Electrons at fillings 1/4, 2/5 and 4/5 of a Landau level that is 90% n = 1 and 10% n = 0, above a metal gate

Spin-polarized electrons on the infinite plane are confined to a Landau level that is 90% n = 1 and 10% n = 0, with ν particles per flux quantum. Lengths are in magnetic lengths ℓ, and energies in e²/ℓ. A metal plane at distance 1.5 gives each charge an opposite image. The pair potential is v(r) = 1/r − 1/√(r² + 9), with transform v̂(k) = 2π(1 − exp(−3k))/k. The level's form factor is F = 1 − (9/20)x, with x = k². We bound ε, the least interaction energy per particle less the uniform mean field, in this projected model.

Bounds are rounded outwards: lower ones and their terms down, and upper ones (the trial states' energies) up. Gaps and percentages come from the printed numbers.

The guiding centres Rⱼ have a structure factor s = ⟨|Σⱼ exp(ik·Rⱼ)|²⟩/N ≥ 0, averaged over angles and without the mean density's peak. Write x = k² and [f] = ∫s f exp(−x/2) dx. A particle has on average aₘ = 2ν − 2(−1)ᵐ + [Lₘ] ≥ 0 partners of relative angular momentum m, with Laguerre's Lₘ(x). The statistics make aₘ = 0 for even m. Pairs of holes can't be negative in number either, so aₘ ≥ 8 − 4/ν for odd m. With U = (1 − (9/20)x)² v̂/(4π), ε = ε₀ + [U]/2, where ε₀ = −½∫U exp(−x/2) dx = −0.308334, rounded down. Since s ≥ 0, any W ≤ U has [W] ≤ [U]. A certificate is a W whose moment the constraints bound from below. Interval arithmetic proves each inequality for all x > 0.

Those are the pair constraints. For three-fermion operators O, ⟨O†O + OO†⟩ ≥ 0 gives matrix conditions on the same unknowns. T2 is for a pair with odd m and a hole with angular momentum j about it, up to some m + j. Its diagonal is aₘ/4 + [ψ] ≥ 1, where ψ = 2(i!/(i + l)!) xˡ Lᵢ⁽ˡ⁾(x)² exp(−x/2), i = min(m, j) and l = |m − j|. T1 is for three particles, up to some total angular momentum, and starts with 3a₁ + a₃ ≥ 16 − 16/(3ν).

ν = 1/4. Use T2 for m = 1 and j = 2, with ψ = x(2 − x)² exp(−x/2).
W = 0.1216L₀ + 0.04025L₁ + 0.0758L₂ + 0.0064L₃ + 0.0274ψ = 0.24405 − 0.21105x + 0.095x²/2 − 0.0064x³/6 + 0.0274ψ ≤ U

x | 0.5 | 1 | 2 | 4 | 7.1 | 10.9 | 15
U | 0.3738 | 0.1437 | 0.0035 | 0.1596 | 0.9038 | 2.309 | 4.268
W | 0.1743 | 0.0961 | 0.0034 | 0.1509 | 0.9036 | 2.307 | 4.204

So [W] = 0.3289 − 0.4881ν + 0.0334a₁ + 0.0064a₃ + 0.0274(a₁/4 + [ψ] − 1), and ε ≥ −0.30834 + 0.10343 = −0.20491.

ν = 2/5. Use T2 for m = 1 and j = 2, with ψ = x(2 − x)² exp(−x/2). The optimum with pair constraints alone violates it, with a₁/4 + [ψ] = 0.706.
W = 0.1028L₀ + 0.02555L₁ + 0.0741L₂ + 0.007L₃ + 0.0182ψ = 0.20945 − 0.19475x + 0.0951x²/2 − 0.007x³/6 + 0.0182ψ ≤ U

x | 0.5 | 1 | 2.5 | 4 | 7.7 | 10 | 15
U | 0.3738 | 0.1437 | 0.0049 | 0.1596 | 1.095 | 1.937 | 4.268
W | 0.1398 | 0.0721 | 0.0048 | 0.1560 | 1.093 | 1.929 | 4.075

So [W] ≥ 0.15800 + 0.0182(a₁/4 + [ψ] − 1) + 0.007(3a₁ + a₃ − 8/3), and ε ≥ −0.30834 + 0.07900 = −0.22934.

ν = 4/5.
W = 0.171L₀ + 0.064L₁ + 0.1L₂ + 0.019L₃ = 0.354 − 0.321x + 0.157x²/2 − 0.019x³/6 ≤ U

x | 0.5 | 1 | 1.8 | 4 | 7.6 | 10 | 15
U | 0.3738 | 0.1437 | 0.0132 | 0.1596 | 1.062 | 1.937 | 4.268
W | 0.2127 | 0.1083 | 0.0121 | 0.1233 | 1.058 | 1.827 | 2.514

So [W] = 0.0586 + 0.064(a₁ − 3) + 0.019(a₃ − 3), and ε ≥ −0.308334 + 0.029300 = −0.279034.

Upper bounds come from Hartree–Fock states. Uniform occupation gives νε₀, and each density wave adds its direct energy less its exchange. Each crystal starts as named and is iterated towards self-consistency, which changes its pattern where marked. One crystal that converged poorly is left out.

State | ν = 1/4 | ν = 2/5 | ν = 4/5
uniform occupation | −0.0770 | −0.1233 | −0.24666
stripes | −0.1563 (period 4.8) | −0.1945 (period 4.6) | −0.26595 (period 5.1)
triangular Wigner crystal | −0.1781 | −0.2004 | −0.27211 (of holes)
triangular crystal of 2-particle bubbles | −0.1381 | −0.1967 | –
triangular crystal of 3-particle bubbles | −0.1644 (relaxed to another pattern) | −0.1752 | –

Optimized lower bounds follow, first from the pair constraints up to a given m, and last with one group of them left out.

Constraints | ν = 1/4 | ν = 2/5 | ν = 4/5 | Time
s ≥ 0 alone | −0.3084 | −0.3084 | −0.30834 | –
m ≤ 1 | −0.3084 | −0.3084 | −0.30834 | 0.04 s
m ≤ 3 | −0.2065 | −0.2378 | −0.27877 | 0.05 s
m ≤ 5 | −0.2013 | −0.2361 | −0.27597 | 0.05 s
m ≤ 7 | −0.2013 | −0.2361 | −0.27558 | 0.1 s
m ≤ 11 | −0.2008 | −0.2345 | −0.27557 | 0.09 s
m ≤ 15 | −0.2004 | −0.2341 | −0.27552 | 0.2 s
m ≤ 19 | −0.2003 | −0.2341 | −0.27547 | 0.2 s
pairs and T1 to 15 | −0.2003 | −0.2275 | −0.27547 | 0.4 s
pairs and T2 to 4 | −0.2003 | −0.2315 | −0.27547 | 0.2 s
pairs and T2 to 10 | −0.1987 | −0.2221 | −0.27536 | 0.6 s
pairs and T1 to 15 and T2 to 16 | −0.1952 | −0.2202 | −0.27503 | 1.8 s
m ≤ 19 without the statistics' zeros | −0.2008 | −0.2372 | −0.27551 | –
m ≤ 19 without aₘ ≥ 0 | −0.2155 | −0.2341 | −0.27547 | –
m ≤ 19 without hole pairs | – | – | −0.28358 | –

With gaps relative to the best trial state's gain over uniform occupation:
At ν = 1/4, −0.1952 ≤ ε ≤ −0.1781 (17%); T1 and T2 close 23% of the gap that pairs leave.
At ν = 2/5, −0.2202 ≤ ε ≤ −0.2004 (26%); T1 and T2 close 41% of the gap that pairs leave.
At ν = 4/5, −0.27503 ≤ ε ≤ −0.27211 (11%); T1 and T2 close 13% of the gap that pairs leave.

The first amplitudes at the relaxations' optima are uncertified, and 0 means under 0.0005.

m | 1 | 3 | 5 | 7
pseudopotential Vₘ | 0.204 | 0.107 | 0.0513 | 0.0314
ν = 1/4: aₘ with pair constraints | 0 | 0 | 0.60 | 5.27
with T1 and T2 | 0 | 0 | 2.28 | 1.15
in the best trial state | 0.06 | 0.54 | 1.42 | 1.78
ν = 2/5: aₘ with pair constraints | 0.64 | 0.01 | 5.19 | 1.59
with T1 and T2 | 0.44 | 1.60 | 2.63 | 1.59
in the best trial state | 0.59 | 2.01 | 2.12 | 1.28
ν = 4/5: aₘ with pair constraints | 3.00 | 3.00 | 3.00 | 3.21
with T1 and T2 | 3.00 | 3.00 | 3.07 | 3.32
in the best trial state | 3.00 | 3.04 | 3.18 | 3.35